Lower bounds from smaller clusters, for charges (+3, −2, −2, +2) of masses (∞, 2, 2, 1)

Four point charges move in continuous three-dimensional space, with H = Σ pᵢ²/2mᵢ + Σᵢ<ⱼ qᵢqⱼ/rᵢⱼ and ħ = 1. Particles 1 to 4 have charges +3, −2, −2, +2 and masses ∞, 2, 2, 1. E is the bottom of the spectrum, with identical particles symmetric in space. Labels such as 12 name groups of particles. Bound E by splitting H.

Bounds are rounded outwards (lower ones down, upper ones up). Gaps, and percentages of them, come from the printed numbers.

If H is split into pieces, E is at least the sum of their ground energies. An attraction −g/r with kinetic energy νk²/2, where the momentum k is conjugate to the separation, has the ground energy −g²/(2ν). An isolated pair has ν = 1/mᵢ + 1/mⱼ:
attracting pairs | g | ν | energy alone
12, 13 | 6 | 0.5 | −36
24, 34 | 4 | 1.5 | −16/3

Drop the repulsions (14, 23) and divide each particle's kinetic energy equally among its attractions. Rounded down, the pairs get ν₁₂ = ν₁₃ = 0.25; ν₂₄ = ν₃₄ = 0.75, so E ≥ −½[2 × 36/0.25 + 2 × 16/0.75] ≥ −165.34. Better, particle 2 gives all to 12; 3 gives all to 13; 4 gives 0.5 to 24 and 0.5 to 34. Then ν₁₂ = ν₁₃ = ν₂₄ = ν₃₄ = 0.5, and E ≥ −½[2 × 36/0.5 + 2 × 16/0.5] = −104.00.

Any combination Σcₙpₙ with cⱼ − cᵢ = 1 (and c₁ = 0) is conjugate to the separation of i and j. A semidefinite program picks
k₁₂ = p₂ + 0.01p₃ + 0.17p₄, ν₁₂ = 0.476
k₁₃ = 0.01p₂ + p₃ + 0.17p₄, ν₁₃ = 0.476
k₂₄ = −0.17p₂ + 0.03p₃ + 0.83p₄, ν₂₄ = 0.703
k₃₄ = 0.03p₂ − 0.17p₃ + 0.83p₄, ν₃₄ = 0.703
To three decimals, Σνk² is 0.497p₂² + 0.497p₃² + 0.996p₄² + 0.005p₂·p₃, and twice the kinetic energy is 0.5p₂² + 0.5p₃² + p₄². Unrounded, the latter minus the former is positive semidefinite. So E ≥ −½[2 × 36/0.476 + 2 × 16/0.703] ≥ −98.39.

A triple can also keep part of a repulsion. Each takes a positive part of the kinetic form, which fixes its three ν (rounded here, with their shares of the isolated values; the rest of each is spent in triples that lack that pair). Its energy is at least inf (hφ)/φ for its Hamiltonian h and any φ > 0 (Barta). Here log φ is a polynomial of 255 terms in compactified distances, and Bernstein expansions verify the infimum. With optimized shares:
123: potential −4.38/r₁₂ − 4.38/r₁₃ + 4/r₂₃, with ν₁₂ = 0.3361 (67%), ν₁₃ = 0.3361 (67%), ν₂₃ = 0.6268 (63%). Its pair 12 alone would have −28.54, and the triple is above −31.746.
124 (and likewise 134): potential −1.62/r₁₂ − 4/r₂₄ + 3/r₁₄, with ν₁₂ = 0.1630 (33%), ν₂₄ = 0.8732 (58%), ν₁₄ = 0.4689 (47%). Its pair 24 alone would have −9.162, and the triple is above −9.230.
No attraction goes to 234. So E ≥ −31.746 − 2 × 9.230 ≥ −50.21.

From above, 200 correlated Gaussians give E ≤ −48.69, in ball arithmetic. Relative to that energy:
pieces | E ≥ | gap | seconds
pairs, equal shares | −165.34 | 240% | –
pairs, tuned shares | −104.00 | 114% | –
pairs, mixed momenta | −98.39 | 102% | 0.03
triples | −50.21 | 3.1% | 48
Thus −50.21 ≤ E ≤ −48.69, from the row for triples. Triples close 97% of the gap that pairs leave.

The rest is uncertified. The triples' own trial energies add up to −49.94, so up to about 18% of their gap comes from bounding them, and the rest from the splitting. With the repulsions dropped, the best triples would give about −96.3. In the Gaussian state the repulsion is 9.78 (14) and 20.3 (23), or 61% of the pairs' gap of 49.70. Each triple's mean in that state exceeds its bound. The last column is the loss, relative to |E|, of the best splitting without that triple and its copies.
triple | mean | excess, over all copies | loss without it
123 | −31.227 | 0.519 | 46%
124 (×2) | −8.733 | 0.994 | 41%

The relaxations' optimal ⟨1/r⟩, beside the Gaussian state's:
pairs | coupling | pairs' optimum | triples' optimum | Gaussians
12, 13 | −6 | 12.6 | 9.3 | 9.51
14 | +6 | dropped | 1.8 | 1.63
23 | +4 | dropped | 4.5 | 5.08
24, 34 | −4 | 5.69 | 2.2 | 1.68